A one-dimensional cluster A₂BC with contact forces

The real line holds two bosons A of mass 2, one particle B of mass 4 and one particle C of mass 1. H = Σpᵢ²/2mᵢ + Σgᵢⱼδ(xᵢ − xⱼ) over six pairs (ħ = 1), where g(AA) = 1, g(AB) = −2, g(AC) = 1 and g(BC) = −4. Is A₂BC stable, and where is the bottom E of its spectrum?

Decimal bounds, including those on the margin of stability, are rounded outwards (lower ones down, upper ones up). Percentages come from the printed bounds.

A pair of reduced mass μ has the cusp exp(−κ|x|), with κ = −μg: κ(AA) = −1 × 1 = −1, κ(AB) = 2 × 4/3 = 8/3, κ(AC) = −1 × 2/3 = −2/3 and κ(BC) = 4 × 4/5 = 16/5. So AB is bound at −½ × 8/3 × 2 = −8/3 and BC is bound at −½ × 16/5 × 4 = −32/5.

Hall–Post: the internal kinetic energy is the sum of the pairs' relative ones with weights (mᵢ + mⱼ)/9, and each weight divides that pair's energy. Dropping the AA and AC repulsion leaves E ≥ −2 × (8/3)/(2/3) − (32/5)/(5/9) = −488/25 = −19.5200.

Barta: E is at least the least Hψ/ψ of any positive ψ. The product ψ of the six cusps cancels every δ, and decays in each gap at the rate a = Σκ of the pairs spanning it. With vᵢ = −∂ᵢ ln ψ/mᵢ, the six orderings up to reflection have
ordering | a | v | Hψ/ψ = −Σ½mv² | probability
AABC | 1, 4, 28/15 | −1/2, −3/2, 8/15, 28/15 | −1/4 − 9/4 − 128/225 − 392/225 = −433/90 | 0.2343
AACB | 1, 4, 128/15 | −1/2, −3/2, −68/15, 32/15 | −1/4 − 9/4 − 2312/225 − 2048/225 = −1969/90 | 0.0512
ABAC | 1, 21/5, 28/15 | −1/2, −4/5, 7/6, 28/15 | −1/4 − 32/25 − 49/36 − 392/225 = −139/30 | 0.2231
ABCA | 1, 21/5, 1 | −1/2, −4/5, 16/5, 1/2 | −1/4 − 32/25 − 128/25 − 1/4 = −69/10 | 0.4165
ACAB | 1, 21/5, 128/15 | −1/2, −16/5, −13/6, 32/15 | −1/4 − 128/25 − 169/36 − 2048/225 = −115/6 | 0.0488
BAAC | 128/15, 21/5, 28/15 | −32/15, 13/6, 7/6, 28/15 | −2048/225 − 169/36 − 49/36 − 392/225 = −169/10 | 0.0261
The least value, in AACB, proves E ≥ −1969/90 ≥ −21.8778. The probabilities go as 1/Πa, and averaging with their unrounded values gives E ≤ −7.5325.

The v need not be a gradient. Squaring ∂ᵢ + mᵢvᵢ proves E ≥ −max Σ½mv² whenever the separation speeds of two neighbours, before and after their exchange, add up to at least −2g: −2 for AA, 4 for AB, −2 for AC and 8 for BC. The optimum rounds to this, with v reversed and negated in mirror images.
ordering | v | Σ½mv²
AABC | −0.47, −1.47, 0.07, 3.64 | 9.0164
AACB | 0.01, −0.9, −3.18, 1.25 | 8.9913
ABAC | −1.39, −0.77, 1.69, 2.46 | 8.9998
ABCA | −1.39, −0.53, 3.47, 0.7 | 9.00435
ACAB | −0.18, −1.98, −1.7, 1.44 | 9.0298
BAAC | −1.52, 1.86, 0.86, 0.66 | 9.0378
In ABCA, for instance, AB has 0.86 + 3.14 = 4 with BACA, BC has 4 + 4 = 8 with ACBA and CA has −2.77 + 0.77 = −2 with ABAC. Hence E ≥ −9.0378.

For an upper bound, let the rate in a gap depend freely on the two groups that it separates: a = 1.6 for A–ABC, 7.1 for B–A₂C, 2.7 for C–A₂B, 3.9 for A₂–BC and 4.7 for AB–AC.
ordering | probability, rounded to sum to 1 | v | Σ½mv² | contacts Σga
AABC | 0.2431 | −0.8, −1.15, 0.3, 2.7 | 5.788 | 1.6 − 7.8 − 10.8 = −17
AACB | 0.0925 | −0.8, −1.15, −3.2, 1.775 | 13.38 | 1.6 + 3.9 − 28.4 = −22.9
ABAC | 0.2017 | −0.8, −0.775, 1, 2.7 | 6.486 | −3.2 − 9.4 + 2.7 = −9.9
ABCA | 0.3405 | −0.8, −0.775, 3.1, 0.8 | 7.286 | −3.2 − 18.8 + 1.6 = −20.4
ACAB | 0.0767 | −0.8, −3.1, −1.2, 1.775 | 13.19 | 1.6 + 4.7 − 14.2 = −7.9
BAAC | 0.0455 | −1.775, 1.2, 1, 2.7 | 12.39 | −14.2 + 4.7 + 2.7 = −6.8
The unrounded entries give E ≤ −8.0999, and sums of 3, 8 and 24 such functions, with identical particles told apart and then symmetrized, give −8.2211, −8.3290 and −8.3770 (1.2 s).

Against E ≤ −8.3770, relative gaps are 133% for Hall–Post, 161% for Barta and 7.6% for the unrounded v, whose bound is −9.0098 (9 ms). Dropping the AA repulsion lowers that to −9.729. Dropping the AC repulsion lowers that to −11.042. Uncertified, the optimum's multipliers (and the trial state) give probability 0.263 (0.316) to ABCA, 0.226 (0.242) to AABC and 0.150 (0.181) to ABAC, the trial state's three likeliest orderings, while ⟨δ⟩ is 0.38 (0.62) for AA, 2.03 (1.85) for AB, 0.71 (0.94) for AC and 2.93 (2.96) for BC.

The same bound on the fragments gives thresholds of at least −7.9949 for A + ABC, −32/5 for A₂ + BC, at least −4.5000 for C + A₂B, −8/3 for AB + AC and 0 for B + A₂C. So A₂BC is stable, by at least 0.3821, or about 4.6% of |E|.